Exactly solvable pieces for the mixed-spin (1, 1/2) Heisenberg model on a partly diamond-decorated Shastry–Sutherland lattice, J = (1/3, 3/4, 1)

Spins 1 (A sites) and 1/2 (B sites) sit on the infinite Shastry–Sutherland lattice with each bond of one kind replaced by a bonded pair of sites, each joined to both its ends. Its 2D cell has eight sites (A1 to A4, B1 to B4), and A2(0,1) is A2 shifted by (0,1) cells. Each cell's 18 bonds form three symmetry classes:
class 1, J₁ = 1/3: A1–A2, A1–A2(0,1), A1–A3, A1–A3(−1,0), A2–A4, A2–A4(−1,0), A3–A4, A3–A4(0,1) (original bonds, making a connected net)
class 2, J₂ = 3/4: A1–B3, A1–B4, A2–B1, A2–B2, A3–B1, A3–B2, A4–B3(1,−1), A4–B4(1,−1) (making squares)
class 3, J₃ = 1: B1–B2, B3–B4 (making dimers)
H = Σ J Sᵢ·Sⱼ counts each bond once, with ħ = 1. Bound the ground-state energy per site, e.

Decimal bounds are rounded outwards (lower ones down, upper ones up). Gaps and percentages come from the printed numbers.

Let cₖ be the mean of ⟨S·S⟩ over class k. The classes have 1, 1 and 1/4 bonds per site, so e = (1/3)c₁ + (3/4)c₂ + (1/4)c₃. An operator inequality on a small piece, averaged over its symmetry copies, constrains c₁, c₂ and c₃ in any state. Minimizing e under such constraints gives a lower bound. A piece's sites are numbered as listed, and a sum of spins shares its letter with its quantum number.

Single bonds allow −2 ≤ c₁ ≤ 1 for spins 1 and 1, −1 ≤ c₂ ≤ 1/2 for spins 1/2 and 1 and −3/4 ≤ c₃ ≤ 1/4 for spins 1/2 and 1/2, so e ≥ −77/48, with the optimum c = (−2, −1, −3/4).

Stars.
(a) On the two-arm star {B1, A2, A3}, K = S₂+S₃ and T = S₁+K give S₁·K = (1/2)T(T+1) − (1/2)K(K+1) − 3/8, with minimum −3/2 at (K, T) = (2, 3/2) (next −1 at (1, 1/2), then 0 at (0, 1/2)). Its two bonds of class 2 give 2c₂ ≥ −3/2, which the last optimum's −2 violates.
(b) On the three-arm star {B1, B2, A2, A3}, K = S₂+S₃+S₄ and T = S₁+K give S₁·K = (1/2)T(T+1) − (1/2)K(K+1) − 3/8, with minimum −7/4 at (K, T) = (5/2, 2) (next −5/4 at (3/2, 1), then −3/4 at (1/2, 0)). Its bonds 1–3, 1–4 (class 2) and 1–2 (class 3) give 2c₂ + c₃ ≥ −7/4, which the last optimum's −11/4 violates.
(c) On the six-arm star {A1, B3, B4, A2, A3, A2(0,1), A3(−1,0)}, K = S₂+…+S₇ and T = S₁+K give S₁·K = (1/2)T(T+1) − (1/2)K(K+1) − 1, with minimum −6 at (K, T) = (5, 4) (next −5 at (4, 3), then −4 at (3, 2)). Its bonds 1–4, 1–5, 1–6, 1–7 (class 1) and 1–2, 1–3 (class 2) give 4c₁ + 2c₂ ≥ −6, which the last optimum's −10 violates.
By (a), (b) and (c), e = (1/24)(2c₂) + (1/4)(2c₂ + c₃) + (1/12)(4c₁ + 2c₂) ≥ −1/16 − 7/16 − 1/2 = −1, now at c = (−9/8, −3/4, −1/4).

Simplices.
(d) On the triangle {B1, B2, A3}, T = S₁+S₂+S₃ gives S₁·S₂ + S₁·S₃ + S₂·S₃ = (1/2)T(T+1) − 7/4, with minimum −7/4 at T = 0 (next −3/4 at 1, then 5/4 at 2). Its bonds 1–3, 2–3 (class 2) and 1–2 (class 3) give 2c₂ + c₃ ≥ −7/4, which the last optimum's −7/4 just meets.
They gain nothing, as c = (−9/8, −3/4, −1/4) still satisfies the one inequality kept for these pieces.

Complete multipartite pieces gain nothing, as c = (−9/8, −3/4, −1/4) still satisfies all 5 inequalities kept for these pieces, which aren't listed here.

Pieces with weighted inner bonds.
(e) On the braced square {A1, A4(−1,1), B3, B4}, K = S₁+S₂, L = S₃+S₄ and T = K+L give K·L + 3S₃·S₄ = (1/2)T(T+1) + L(L+1) − (1/2)K(K+1) − 9/4, with minimum −9/4 at (K, L, T) = (0, 0, 0), (1, 0, 1), (2, 0, 2) and (2, 1, 1) (next −5/4 at (1, 1, 0)). Its bonds 1–3, 1–4, 2–3, 2–4 (class 2) and 3–4 (class 3), counted with their weights, give 4c₂ + 3c₃ ≥ −9/4, which the last optimum's −15/4 violates.
By (a), (c) and (e), e = (1/8)(2c₂) + (1/12)(4c₁ + 2c₂) + (1/12)(4c₂ + 3c₃) ≥ −3/16 − 1/2 − 3/16 = −7/8, now at c = (−9/8, −3/4, 1/4).

Trial states give upper bounds.
Put A2, A3, B3 and B4 down and A1, A4, B1 and B2 up in every cell. Then 8 of 8, 8 of 8 and 0 of 2 bonds are antiparallel, so c = (−1, −1/2, 1/4) and e ≤ −31/48 < −0.6458.
On each antiparallel bond of class 2, with i up and j down, now apply exp(−2iθ SˣᵢSʸⱼ), and write s = sin θ, u = cos θ. These gates commute, and a partner of spin S shortens a site's mean spin by u^(2S). Summing 2S over a site's partners gives m = 2 (A1, A2, A3, A4) and 4 (B1, B2, B3, B4). With g = uᵐ⁻¹, a gated bond's ⟨S·S⟩ is multiplied by gᵢgⱼ + s(gᵢ + gⱼ), and any other's by u^(2S) for each partner that its ends don't share:
  c₁ = −u⁴
  c₂ = −(1/2)u⁴ − (1/2)su − (1/2)su³
  c₃ = 1/4
At s = 0.23, c ≈ (−0.8970, −0.6664, 0.25) and e ≤ −0.7363.

Each row keeps the pieces above it, except in the last column. Gaps run from the exact fractions above to the −0.7363 of the gated state, relative to its magnitude.
pieces added | inequalities kept for these pieces (the strongest for each left side) | e ≥ | gap | e ≥ from these and single bonds
single bonds | 6 | −1.6042 | 118% | −1.6042
stars | 8 | −1.0000 | 36% | −1.0000
simplices | 1 | −1.0000 | 36% | −1.3542
complete multipartite pieces | 5 | −1.0000 | 36% | −1.1667
pieces with weighted inner bonds | 15 | −0.8750 | 19% | −0.8750
The last column also rests on:
  4c₂ ≥ −3, from equal weights on the square {B3, B4, A1, A4(−1,1)} (opposite corners first)
  4c₁ + 4c₂ ≥ −8, from equal weights on the complete bipartite graph of 2 + 4 sites {A1, A4(−1,1), B3, B4, A2(0,1), A3(−1,0)}
  4c₁ + 2c₂ + c₃ ≥ −23/4, from weights 1 (1–2, 1–3, 1–4, 1–5, 1–6, 1–7, 6–7) on the 7-site piece {A1, A2, A3, A2(0,1), A3(−1,0), B3, B4}
  for simplices, e = (1/3)c₁ + (1/4)c₂ + (1/4)(2c₂ + c₃) ≥ −2/3 − 1/4 − 7/16 = −65/48
  for complete multipartite pieces, e = (1/4)c₃ + (5/48)(4c₂) + (1/12)(4c₁ + 4c₂) ≥ −3/16 − 5/16 − 2/3 = −7/6
  for pieces with weighted inner bonds, e = (13/48)(−c₃) + (7/48)(4c₂ + 3c₃) + (1/12)(4c₁ + 2c₂ + c₃) ≥ −13/192 − 21/64 − 23/48 = −7/8
Of the inequalities kept in all rows together, 21 aren't printed above, as no bound in the table needs them.

So −0.8750 ≤ e ≤ −0.7363. The gated state leaves slack 0.1672 in (a), 1.0792 in (c) and 0.3344 in (e). Multiplied by 1/8, 1/12 and 1/12, that is 15%, 65% and 20% of the gap of 0.1387. With e ≤ −0.7363, single bonds and the lettered inequalities force −1.403 ≤ c₁ ≤ −0.708; −0.750 ≤ c₂ ≤ −0.195; c₃ ≥ −0.490.

Varying J₁ alone also uses:
  4c₁ ≥ −5, from equal weights on the four-arm star {A1, A2, A3, A2(0,1), A3(−1,0)}
  4c₁ + 2c₂ + c₃ ≥ −23/4, as above
The bound is then a broken line:
J₁ | optimal c | e ≥
0 to 3/2 | (−9/8, −3/4, 1/4) | −1/2 − (9/8)J₁
3/2 to 2 | (−5/4, −1/2, 1/4) | −5/16 − (5/4)J₁